Stretching zero-point energy of 2-fluoroacrylonitrile

Consider the 6 bonds of 2-fluoroacrylonitrile (SMILES C=C(F)C#N), leaving out all other motion: 1 is C–F (1.337 Å, a = 2.09 Å⁻¹); 2 is C–C (1.439 Å, a = 1.84 Å⁻¹); 3 is C–N (1.160 Å, a = 2.15 Å⁻¹); 4 is C–C (1.335 Å, a = 1.86 Å⁻¹); 5 is C–H (1.090 Å, a = 1.9 Å⁻¹); 6 is C–H (1.092 Å, a = 1.9 Å⁻¹). With Δrᵢ a bond's extension and aᵢ its Morse parameter, let xᵢ = aᵢΔrᵢ ∈ ℝ, pᵢ = −i∂/∂xᵢ and yᵢ = 1 − exp(−xᵢ). Wilson's kinetic matrix and B3LYP/def2-SVP force constants, rounded and without couplings under 0.4%, give symmetric matrices g and f. In cm⁻¹, H = p·gp + y·fy, with

p·gp = 10p₁² + 9.51p₂² + 12.1p₃² + 9.72p₄² + 65.5(p₅² + p₆²) − 4.3p₁p₂ − 5.8p₁p₄ − 11p₂p₃ − 5.5p₂p₄ − 5(p₄p₅ + p₄p₆ + p₅p₆),
y·fy = 39300y₁² + 43700y₂² + 108000y₃² + 71600y₄² + 40300y₅² + 40000y₆² + 7600y₁y₂ + 7000y₁y₄ + 3200y₂y₃ + 6500y₂y₄ − 2100y₃y₄.

Bound its lowest eigenvalue E. All claims are about this model, not about experiment.

Bounds, including any figure marked "at least", are rounded outwards (lower ones down, upper ones up); within lower bounds, ε and d·η/2 are rounded up. The percentages below come from the printed numbers.

Uncoupled, each bond would be a Morse oscillator with energy √(gᵢᵢfᵢᵢ) − gᵢᵢ/4, in all 624.397 + 642.283 + 1140.129 + 831.807 + 1608.325 + 1602.266 = 6449.207. Since |2gᵢⱼpᵢpⱼ| ≤ ε(gᵢᵢpᵢ² + gⱼⱼpⱼ²) for ε = |gᵢⱼ|/√(gᵢᵢgⱼⱼ), and likewise for f, paying for the cross terms leaves the shares (0.484, −0.021, 0.487, 0.218, 0.861, 0.861) of the gᵢᵢ and (0.842, 0.825, 0.964, 0.863, 1, 1) of the fᵢᵢ. With a share that is negative, this way of separating the bonds gives no useful bound.

Completing a square with any vector field F(x) gives p·gp ≥ div F − F·g⁻¹F. Take F = N(y − η) for a matrix N with diagonal d, so that div F = Σdᵢ(1 − yᵢ), and put η = f⁻¹d/2. What remains is a quadratic form, and

E ≥ tr N − d·η/2 whenever f − Nᵀg⁻¹N ⪰ 0.

For N = diag(389.3, 244.2, 753.5, 432.4, 1509.2, 1503.3) that matrix has the pivots 19600, 32100, 27800, 31200, 3400, 0.0596, and E ≥ 4831.9 − 31.30. The choice N = √(gf) makes the matrix vanish. Its trace is half the sum of the harmonic frequencies 833.9, 1258.9, 1707.1, 2384.5, 3192.6, 3305.0, which before their rounding is at least 6340.95. It has d = (600.86, 574.16, 1118.83, 806.38, 1623.39, 1617.33) and η = (0.00666, 0.00542, 0.00515, 0.00513, 0.0201, 0.0202), whose unrounded values give d·η/2 ≤ 41.21.

From above, take the product of exp(−bᵢ(1 − mᵢ)xᵢ + bᵢyᵢ), with b = (62.69, 67.79, 94.48, 85.83, 24.8, 24.71) and means ⟨y⟩ = m = (0.00691, 0.00619, 0.00525, 0.00528, 0.0202, 0.0202). Its energy is 3203.86 (kinetic) + 3204.18 (variances) + 42.13 (m·fm). Ritz's method multiplies it by polynomials in y. Each distance below is to the best opposite bound, 6299.74 or 6300.19, relative to the anharmonic correction 41.21.

method | bound | distance | time
N diagonal | ≥ 4800.60 | 3640% | 30 ms
N on bonds that meet (20 entries) | ≥ 6257.2 | 104% | 50 ms
N full (36 entries) | ≥ 6299.74 | 1.1% | 10 ms
degree 0 (1 function) | ≤ 6450.2 | 365% | 40 ms
degree 2 (28 functions) | ≤ 6317.2 | 42% | 50 ms
degree 4 (210 functions) | ≤ 6302.4 | 6.5% | 50 ms
degree 6 (924 functions) | ≤ 6300.47 | 1.8% | 70 ms
degree 8 (3003 functions) | ≤ 6300.19 | 1.1% | 200 ms

So 6299.74 ≤ E ≤ 6300.19 for 2-fluoroacrylonitrile, and the uncoupled value is too high by at least 140.

Forcing some entries of N to zero, and maximizing its trace again, shows what the 5 kinds of pair with the largest |NᵢⱼNⱼᵢ| are worth; the loss is the fall in the lower bound. Couplings are relative to the geometric mean of the diagonal, and the correlation of the y's is the Ritz state's.

pairs | bonds | in g | in f | correlation | loss
(2,3) | C–C, C–N | −0.513 | 0.023 | −0.284 | 430
(2,4) | C–C, C–C | −0.286 | 0.058 | −0.192 | 170
(1,4) | C–F, C–C | −0.294 | 0.066 | −0.187 | 180
(1,2) | C–F, C–C | −0.220 | 0.092 | −0.183 | 99
(4,5) | C–C, C–H | −0.099 | 0 | −0.049 | 83

For other masses, recalculate the full N, and the Ritz value at degree 8 with b and m adapted to the new g. A deuteron on bond 5 makes g₅₅ = 35.33 and 5873.18 ≤ E ≤ 5873.65. A deuteron on bond 6 makes g₆₆ = 35.33 and 5874.80 ≤ E ≤ 5875.26. In this model deuterium therefore prefers bond 5 (C–H), by at least 1.1 cm⁻¹.

Gaps and ratios use the printed bounds unless stated. Intermediate decimals and uncertified values are each rounded from full precision. The final lower bound is that of the full N, kept to eight decimals.